Effective mass along ∇x from the ground state's density, in a simple cubic lattice with space group Pa3̄

In the infinite continuum, H = −∇² + (∇²√ρ)/√ρ has ground state √ρ, where

ρ = 1 + 0.08 C₁ − 0.25 C₂
C₁ = cos(2x + y) − cos(2x − y) + cyclic
C₂ = cos 3x cos y cos z + cyclic

For small k along ∇x the lowest band is φ|k|². Bound φ = m/m*, which is also a mean-field condensate's superfluid fraction at this density. “+ cyclic” adds the two images, under x → y → z → x, of all the terms before it in its sum.

Bounds and percentage ranges are rounded outwards (lower limits down, upper ones up). Percentages come from the printed numbers.

For periodic u, the state √ρ exp(iκ(x + u)) has energy κ²J, where J = ⟨ρ|∇(x + u)|²⟩ is a mean over the cell. The best u is exact to order κ², so φ = min J. Subdividing the cell proves 0.24 ≤ ρ ≤ 1.76, so φ ≥ 0.24. By Cauchy–Schwarz, any conserved current also gives a lower bound. A uniform one gives φ ≥ 1/⟨1/ρ⟩ ≥ 0.95, and straight streamlines (Leggett) the mean of each line's harmonic mean, φ ≥ 0.95. At fixed x, ρ averages to 1, so no u(x) improves on φ ≤ 1.

Any u has a residual r = ∇·ρ∇(x + u), and correcting it would lower J by exactly ⟨r (−∇·ρ∇)⁻¹ r⟩. Replacing ρ there by its extremes puts the minimum between J − R/0.24 and J − R/1.76, where R = ⟨r (−∇²)⁻¹ r⟩. These 39 waves are needed, with −∇²f = tf:

wave | t | mean square
f₁ = cos 2x sin y | 5 | 1/4
f₂ = cos x sin 2z | 5 | 1/4
f₃ = sin 3x cos y cos z | 11 | 1/8
f₄ = sin x cos 3y cos z | 11 | 1/8
f₅ = sin x cos y cos 3z | 11 | 1/8
f₆ = cos 2x cos y sin z | 6 | 1/8
f₇ = cos x sin 2y cos z | 6 | 1/8
f₈ = sin x sin y sin 2z | 6 | 1/8
f₉ = sin 2x cos 2y | 8 | 1/4
f₁₀ = sin 2x cos 2z | 8 | 1/4
f₁₁ = sin 2x cos 2y cos 2z | 12 | 1/8
f₁₂ = cos 3x sin 2y cos z | 14 | 1/8
f₁₃ = sin 3x sin y sin 2z | 14 | 1/8
f₁₄ = cos 2x cos 3y sin z | 14 | 1/8
f₁₅ = cos 2x cos y sin 3z | 14 | 1/8
f₁₆ = cos x sin 2y cos 3z | 14 | 1/8
f₁₇ = sin 4x | 16 | 1/2
f₁₈ = cos 4x cos y sin z | 18 | 1/8
f₁₉ = cos x sin 4y cos z | 18 | 1/8
f₂₀ = sin 4x cos 2y | 20 | 1/4
f₂₁ = sin 4x cos 2z | 20 | 1/4
f₂₂ = sin 2x cos 4y | 20 | 1/4
f₂₃ = sin 2x cos 4z | 20 | 1/4
f₂₄ = sin 3x sin 3y sin 2z | 22 | 1/8
f₂₅ = cos 3x sin 2y cos 3z | 22 | 1/8
f₂₆ = sin 4x cos 2y cos 2z | 24 | 1/8
f₂₇ = sin 2x cos 4y cos 2z | 24 | 1/8
f₂₈ = sin 2x cos 2y cos 4z | 24 | 1/8
f₂₉ = cos 4x cos y sin 3z | 26 | 1/8
f₃₀ = cos 3x sin 4y cos z | 26 | 1/8
f₃₁ = cos 5x sin 2y cos z | 30 | 1/8
f₃₂ = sin 4x cos 4y | 32 | 1/4
f₃₃ = sin 4x cos 4z | 32 | 1/4
f₃₄ = sin 6x | 36 | 1/2
f₃₅ = sin 4x cos 4y cos 2z | 36 | 1/8
f₃₆ = sin 4x cos 2y cos 4z | 36 | 1/8
f₃₇ = sin 6x cos 2y | 40 | 1/4
f₃₈ = sin 6x cos 2z | 40 | 1/4
f₃₉ = sin 6x cos 2y cos 2z | 44 | 1/8

∇x·∇C₁ = −4 f₁ − 2 f₂ and ∇x·∇C₂ = −3 f₃ − f₄ − f₅. So u = 0 has r = −0.32 f₁ − 0.16 f₂ + 0.75 f₃ + 0.25 f₄ + 0.25 f₅ and R = 0.32²×(1/4)/5 + 0.16²×(1/4)/5 + 0.75²×(1/8)/11 + 0.25²×(1/8)/11 + 0.25²×(1/8)/11 ≈ 0.014213, giving 0.940 ≤ φ ≤ 0.992, which gains nothing from below. Next vary u in f₁ and f₃.

−∇·(C₁∇f₁) = −3 f₆ + 3 f₈ − 7 f₁₃ + 7 f₁₄ − 4 f₁₇ + 5 f₂₀
−∇·(C₂∇f₁) = −f₁₂ + f₁₆ + (3/2) f₁₉ + 2 f₂₅ + (5/2) f₃₀ + 3 f₃₁
−∇·(C₁∇f₃) = −3 f₆ − 3 f₇ − 5 f₁₃ − 5 f₁₅ + 6 f₁₈ − 7 f₂₄ + 8 f₂₉ + 9 f₃₁
−∇·(C₂∇f₃) = (1/2) f₉ + (1/2) f₁₀ + (3/2) f₁₁ + (5/4) f₂₀ + (5/4) f₂₁ + (5/4) f₂₂ + (5/4) f₂₃ + 3 f₂₆ + (3/2) f₂₇ + (3/2) f₂₈ + 2 f₃₂ + 2 f₃₃ + (9/4) f₃₄ + (9/4) f₃₅ + (9/4) f₃₆ + (5/2) f₃₇ + (5/2) f₃₈ + (11/4) f₃₉

With coefficients c₁ and c₃, J = 1 + 0.16 c₁ − 0.1875 c₃ + 1.25 c₁² + 1.375 c₃². Near its minimum, u = −0.064 f₁ + 0.068 f₃ has J ≈ 0.9885 and
r = −0.16 f₂ + 0.002 f₃ + 0.25 f₄ + 0.25 f₅ + 0.00096 f₆ + 0.01632 f₇ + 0.01536 f₈ + 0.0085 f₉ + 0.0085 f₁₀ + 0.0255 f₁₁ + 0.016 f₁₂ − 0.00864 f₁₃ + 0.03584 f₁₄ + 0.0272 f₁₅ − 0.016 f₁₆ − 0.02048 f₁₇ − 0.03264 f₁₈ − 0.024 f₁₉ + 0.04685 f₂₀ + 0.02125 f₂₁ + 0.02125 f₂₂ + 0.02125 f₂₃ + 0.03808 f₂₄ − 0.032 f₂₅ + 0.051 f₂₆ + 0.0255 f₂₇ + 0.0255 f₂₈ − 0.04352 f₂₉ − 0.04 f₃₀ − 0.09696 f₃₁ + 0.034 f₃₂ + 0.034 f₃₃ + 0.03825 f₃₄ + 0.03825 f₃₅ + 0.03825 f₃₆ + 0.0425 f₃₇ + 0.0425 f₃₈ + 0.04675 f₃₉.
Then R ≈ 0.00298 (its largest parts being 43% from f₂, 24% from f₄ and 24% from f₅), so 0.976 ≤ φ ≤ 0.987. The best u has the symmetry of ∇x·∇ρ, and all such waves up to a cutoff give:

symmetrized waves in u | J ≤ | φ ≥ | φ ≤ | width/(1 − φ) | time
21 with t ≤ 11 | 0.9858 | 0.9842 | 0.9856 | 9.6% | 0.8 ms
49 with t ≤ 20 | 0.98566 | 0.98459 | 0.98552 | 6.4% | 1 ms
111 with t ≤ 35 | 0.98548 | 0.98510 | 0.98543 | 2.3% | 14 ms
250 with t ≤ 61 | 0.985377 | 0.985354 | 0.985374 | 0.14% | 8 ms
347 with t ≤ 75 | 0.9853726 | 0.9853624 | 0.9853712 | 0.060% | 17 ms

So 1.0148459 ≤ m*/m ≤ 1.0148551. Second order in ρ − 1 gives 1 − 0.014213, which is provably too high, by 2.8% to 3.0% of 1 − φ.

Changing the modulation gives:

ρ | second order | certified φ
1 + 0.04 C₁ − 0.125 C₂ | 0.9964 | [0.9964, 0.9965]
1 − 0.25 C₂ | 0.9922 | [0.9919, 0.9920]
1 + 0.08 C₁ | 0.9936 | [0.9935, 0.9936]